Rydberg blockade on a 25-site patch of the triangular lattice, at detuning Δ = 1

25 atoms sit on a triangular grid of spacing 1 (dots are empty):
 .   .   1   .   .   .
   .   2   3   4   5
 6   7   8   9  10   .
  11  12  13  14  15
 .  16  17  18  19  20
  21  22  23  24   .
 .   .   .  25   .   .
A radius of 1.9 blockades 96 pairs. No such pair may be doubly excited. In units of half the Rabi frequency, H = −Σ σˣᵢ − Δk on the allowed configurations, where k counts excited atoms and Δ = 1. Bound the lowest energy E₀.

Bounds, including those on Hψ/ψ, ⟨k⟩ and the cliques' levels, are rounded outwards (lower ones down, upper ones up). Widths come from the printed bounds.

Keeping the blockade only inside the cliques {1,2,3,8}, {4,5,9,10}, {6,7,11,12}, {13}, {14,15,19,20}, {16,17,21,22}, {18,23,24,25} enlarges the space, which can only lower the energy. Each clique is then a superatom whose drive grows as √size, with lowest level −(1 + √(1 + 4×4))/2 > −2.562 and −(1 + √(1 + 4×1))/2 > −1.619, so E₀ ≥ −6×2.562 − 1.619 = −16.991.

Off-diagonal elements are ≤ 0, so E₀ ≥ min Hψ/ψ for any ψ > 0 (Barta). The N(k) configurations with k excitations leave at most F(k) atoms free to be excited. Take ψ = 0.69ᵏ. Then Hψ/ψ (last column) is lowest for an excited set that leaves the most free:
k | N | such a set | its free atoms | F | −k/0.69 − k − 0.69F ≥
0 | 1 | {} | {1…25} | 25 | −17.25
1 | 25 | {1} | {5,6,7,9…25} | 20 | −16.25
2 | 204 | {1,5} | {6,7,11,12,13,14,16…25} | 16 | −15.94
3 | 690 | {1,5,6} | {13,14,16…25} | 12 | −15.63
4 | 1009 | {1,5,6,20} | {13,16,17,18,21,22,23,25} | 8 | −15.32
5 | 603 | {1,5,6,20,21} | {13,18,23,25} | 4 | −15.01
6 | 115 | {1,5,6,13,20,21} | {25} | 1 | −15.39
7 | 2 | {1,5,6,13,20,21,25} | {} | 0 | −17.15
So this ψ gives E₀ ≥ −17.25. From above, ψ = 0.65ᵏ weights the rows by N×0.4225ᵏ ≈ 1, 10.6, 36.4, 52.0, 32.2, 8.12, 0.654, 0.00481. The unrounded weights give ⟨k⟩ ≥ 2.927, so E₀ ≤ −(1 + 2/0.65)⟨k⟩ ≤ −11.93.

Now let ψ be any function of k. Barta gives E₀ ≥ −15.43 if every ratio r(k) = ψ(k+1)/ψ(k) has F(k)r(k) ≤ 15.43 − k − k/r(k−1). Rounding each down:
  r(0) = 15.43/25 → 0.617
  r(1) = (15.43 − 1 − 1/0.617)/20 → 0.64
  r(2) = (15.43 − 2 − 2/0.64)/16 → 0.644
  r(3) = (15.43 − 3 − 3/0.644)/12 → 0.647
  r(4) = (15.43 − 4 − 4/0.647)/8 → 0.655
  r(5) = (15.43 − 5 − 5/0.655)/4 → 0.699
  r(6) = (15.43 − 6 − 6/0.699)/1 → 0.846
and finally 15.43 − 7 − 7/0.846 ≈ 0.16 ≥ 0. This is a tridiagonal eigenproblem with squared off-diagonals (k+1)F(k) = 25, 40, 48, 48, 40, 24, 7. Rayleigh's upper bound replaces F(k) by its mean (k+1)N(k+1)/N(k), giving 25, 2²×204/25 ≈ 32.6, 3²×690/204 ≈ 30.4, 4²×1009/690 ≈ 23.4, 5²×603/1009 ≈ 14.9, 6²×115/603 ≈ 6.87, 7²×2/115 ≈ 0.852.

Or each excited atom brings its own factor:
atoms | neighbours | factor | true occupation ≈
1, 5, 6, 20, 21, 25 | 1: {2,3,4,8} | 0.74 | 0.41
2, 4, 11, 15, 22, 24 | 2: {1,3,6,7,8,9,12} | 0.74 | 0.04
3, 7, 10, 16, 19, 23 | 3: {1,2,4,7,8,9,10,13} | 0.53 | 0.08
8, 9, 12, 14, 17, 18 | 8: {1,2,3,4,7,9,11,12,13,14,17} | 0.53 | 0.05
13 | 13: {3,7,8,9,10,12,14,16,17,18,19,23} | 0.9 | 0.11
Of the 2649 configurations, none is worse than the first of these three:
  {6,8,10,16,18,20} excited, none free: −6 − 2/0.74 − 4/0.53 ≥ −16.250
  {2,4,11,13,15,22,24} excited, none free: −7 − 6/0.74 − 1/0.9 ≥ −16.220
  {1,5,6,13,20,21,25} excited, none free: −7 − 6/0.74 − 1/0.9 ≥ −16.220
So E₀ ≥ −16.250, against −17.25 with one factor.

Barta's and Rayleigh's bounds, each optimized separately, with parameters counted after symmetry and widths relative to the 5.7557 that driving provably gains below −7:
  ψ(k), from the two tridiagonal eigenvalues (7 parameters): [−15.4242, −12.0324], 59%
  a factor per excited atom (5 parameters): [−16.1993, −12.6661], 61%
  × a function of k (11 parameters): [−14.4240, −12.6839], 30%
  × a factor per free atom (16 parameters, 0.1 s): [−13.2685, −12.7456], 9.1%
  × pair factors at distance 2 in the blockade graph (39 parameters, 0.3 s): [−12.9985, −12.7509], 4.3%
  eigenvector (all 2649 configurations): [−12.7558, −12.7557]

Eigenvectors also give E₀ ≥ −11.9069 at Δ = 0.75 and −13.6931 at 1.25. By concavity in Δ, the ground state's ⟨k⟩ lies between 4(12.7557 − 11.9069) = 3.3952 and 4(13.6931 − 12.7557) = 3.7496.